Casimir bounds for a Heisenberg magnet on a graph of six sites and nine bonds

Site i has spin sᵢ and spin vector Sᵢ (ħ = 1). Enclose the lowest eigenvalue E₀ of
  (a) H = 5S₁·S₂ + 5S₂·S₃ + 2S₂·S₄ + 2S₂·S₅ + 2S₂·S₆ + 2S₃·S₆ + 2S₄·S₅ + 2S₄·S₆ + 2S₅·S₆, with all spins 1/2
  (b) H = 5S₁·S₂ + 3S₂·S₃ + 3S₂·S₄ + 3S₂·S₅ + 5S₂·S₆ + 5S₃·S₆ + 5S₄·S₅ + 4S₄·S₆ + 4S₅·S₆, with all spins 1/2
  (c) H = S₁·S₂ + S₂·S₃ + S₂·S₄ + S₂·S₅ + S₂·S₆ + S₃·S₆ + S₄·S₅ + S₄·S₆ + S₅·S₆, with spin 3/2 on sites 1, 2, 4 and 5; 1/2 on sites 3 and 6

Bounds are rounded outwards (lower ones down, upper ones up). Percentages come from the rounded numbers as printed.

(a) Giving each term its own lowest eigenvalue, E₀ ≥ −18. Larger blocks can do better, and the addition of angular momenta solves some of them.

If the spins of two groups of sites add up to p ≥ q, the scalar product of their spin vectors is at least −q(p + 1). Allowing stars (a site with some of its neighbours), write H as the sum of the left sides in
  2S₄·S₅ ≥ −2·(1/2)·(3/2) = −3/2
  3S₂·(S₁ + S₃) ≥ −3·(1/2)·2 = −3
  2S₂·(S₁ + S₃ + S₄ + S₅ + S₆) ≥ −2·(1/2)·(7/2) = −7/2
  2S₆·(S₃ + S₄ + S₅) ≥ −2·(1/2)·(5/2) = −5/2
The shared terms add up: 3 + 2 = 5 for S₁·S₂, S₂·S₃. So E₀ ≥ −21/2 = −10.5.

Over all pairs of a group with total spin S, Σ Sᵢ·Sⱼ = [S(S+1) − Σ sᵢ(sᵢ+1)]/2. Allowing fully connected groups, write H as the sum of the left sides in
  2S₁·S₂ ≥ −3/2
  S₂·(S₁ + S₃) ≥ −(1/2)·2 = −1
  2S₂·(S₁ + S₃ + S₄ + S₅) ≥ −2·(1/2)·3 = −3
  2[S₂·S₃ + S₂·S₆ + S₃·S₆] ≥ 2(3/4 − 3·(3/4))/2 = −3/2
  2[S₄·S₅ + S₄·S₆ + S₅·S₆] ≥ −3/2
Here 2 + 1 + 2 = 5 for S₁·S₂; 1 + 2 + 2 = 5 for S₂·S₃. So E₀ ≥ −17/2 = −8.5. Allowing bipartite blocks (two groups with every bond between them) gains nothing.

For an upper bound, take 2a − b, where a = (1,2)(3,6)(4,5), b = (1,6)(2,3)(4,5) are products of singlets (↑↓ − ↓↑)/√2. Between two of them, Sᵢ·Sⱼ is −3/4 or 3/4 times the overlap if their bonds link i to j in an odd or even number of steps, and otherwise 0. So
  ⟨a|H|a⟩ = (3/4)(−5 − 2 − 2) = −27/4
  ⟨a|b⟩ = −1/2, ⟨a|H|b⟩ = (−3/8)(−5 − 5 + 2 − 2 − 2) = 9/2
  ⟨b|H|b⟩ = (3/4)(−5 − 2) = −21/4
and ⟨H⟩ = [4·(−27/4) − 4·(9/2) − 21/4]/[4 − 4·(−1/2) + 1] = −201/28 ≤ −7.1785.

Hence −8.5 ≤ E₀ ≤ −7.1785, a gap of 18% of the trial energy's depth below the spectrum's mean (at 0). Numerically (uncertified) E₀ ≈ −7.1794, so the lower bound has over 99% of the slack.

(b) Term by term, E₀ ≥ −111/4.

Allowing stars, write H as the sum of the left sides in
  2S₁·S₂ ≥ −3/2
  S₃·S₆ ≥ −(1/2)·(3/2) = −3/4
  5S₄·S₅ ≥ −5·(1/2)·(3/2) = −15/4
  3S₂·(S₁ + S₃ + S₄ + S₅ + S₆) ≥ −3·(1/2)·(7/2) = −21/4
  2S₆·(S₃ + S₄ + S₅) ≥ −5/2
  2S₆·(S₂ + S₃ + S₄ + S₅) ≥ −3
Here 2 + 3 = 5 for S₁·S₂; 1 + 2 + 2 = 5 for S₃·S₆; 3 + 2 = 5 for S₂·S₆; 2 + 2 = 4 for S₄·S₆, S₅·S₆. So E₀ ≥ −67/4 = −16.75.

Allowing fully connected groups, write H as the sum of the left sides in
  5S₁·S₂ ≥ −15/4
  2S₃·S₆ ≥ −3/2
  3[S₂·S₃ + S₂·S₆ + S₃·S₆] ≥ 3(3/4 − 3·(3/4))/2 = −9/4
  S₂·S₄ + S₂·S₅ + S₄·S₅ ≥ (3/4 − 3·(3/4))/2 = −3/4
  2[S₂·S₄ + S₂·S₅ + S₂·S₆ + S₄·S₅ + S₄·S₆ + S₅·S₆] ≥ 2(0 − 4·(3/4))/2 = −3
  2[S₄·S₅ + S₄·S₆ + S₅·S₆] ≥ −3/2
Here 2 + 3 = 5 for S₃·S₆; 3 + 2 = 5 for S₂·S₆; 1 + 2 = 3 for S₂·S₄, S₂·S₅; 1 + 2 + 2 = 5 for S₄·S₅; 2 + 2 = 4 for S₄·S₆, S₅·S₆. So E₀ ≥ −51/4 = −12.75. Allowing bipartite blocks gains nothing.

For an upper bound, take 5a + b, where a = (1,2)(3,6)(4,5), b = (1,3)(2,6)(4,5). So
  ⟨a|H|a⟩ = (3/4)(−5 − 5 − 5) = −45/4
  ⟨a|b⟩ = 1/2, ⟨a|H|b⟩ = (3/8)(−5 + 3 − 5 − 5 − 5) = −51/8
  ⟨b|H|b⟩ = (3/4)(−5 − 5) = −15/2
and ⟨H⟩ = [25·(−45/4) + 10·(−51/8) − 15/2]/[25 + 10·(1/2) + 1] = −705/62 ≤ −11.3709.

Hence −12.75 ≤ E₀ ≤ −11.3709, a gap of 12% of the trial energy's depth below the spectrum's mean (at 0). Numerically E₀ ≈ −11.3725, so the lower bound has over 99% of the slack.

(c) Term by term, E₀ ≥ −83/4.

Allowing stars, write H as the sum of the left sides in
  S₄·S₅ ≥ −(3/2)·(5/2) = −15/4
  S₂·(S₁ + S₃ + S₄ + S₅ + S₆) ≥ −(3/2)·(13/2) = −39/4
  S₆·(S₃ + S₄ + S₅) ≥ −(1/2)·(9/2) = −9/4
So E₀ ≥ −63/4 = −15.75.

Allowing fully connected groups, write H as the sum of the left sides in
  S₃·S₆ ≥ −3/4
  S₂·(S₁ + S₃) ≥ −(3/2)·3 = −9/2
  S₂·S₄ + S₂·S₅ + S₂·S₆ + S₄·S₅ + S₄·S₆ + S₅·S₆ ≥ (0 − 3·(15/4) − 3/4)/2 = −6
So E₀ ≥ −45/4 = −11.25. Allowing bipartite blocks gains nothing.

For an upper bound, take the state with
  S₁ + S₃ + S₆ (spin 5/2) and S₂ coupled to spin 1 up, with scalar product −21/4 and ⟨S₁ᶻ⟩ = 21/20, ⟨S₂ᶻ⟩ = −3/4, ⟨S₃ᶻ⟩ = ⟨S₆ᶻ⟩ = 7/20
  the singlet S₄·S₅ = −15/4
In a group of sites at its largest spin p, Sᵢ acts as sᵢ/p times the group's spin, and an inner bond gives sᵢsⱼ. The moments follow from a rule: if spins p and q are coupled to total spin S with Sᶻ = S, the first has the mean z component [S(S+1) + p(p+1) − q(q+1)]/(2S + 2). A bond between separate factors of the state gives ⟨Sᵢᶻ⟩⟨Sⱼᶻ⟩. This gives ⟨H⟩ = −63/20 − 21/20 − 21/20 + 1/4 − 15/4 = −35/4 = −8.75.

Hence −11.25 ≤ E₀ ≤ −8.75, a gap of 29% of the trial energy's depth below the spectrum's mean (at 0). Numerically E₀ ≈ −9.2500, so the lower bound has 80% of the slack.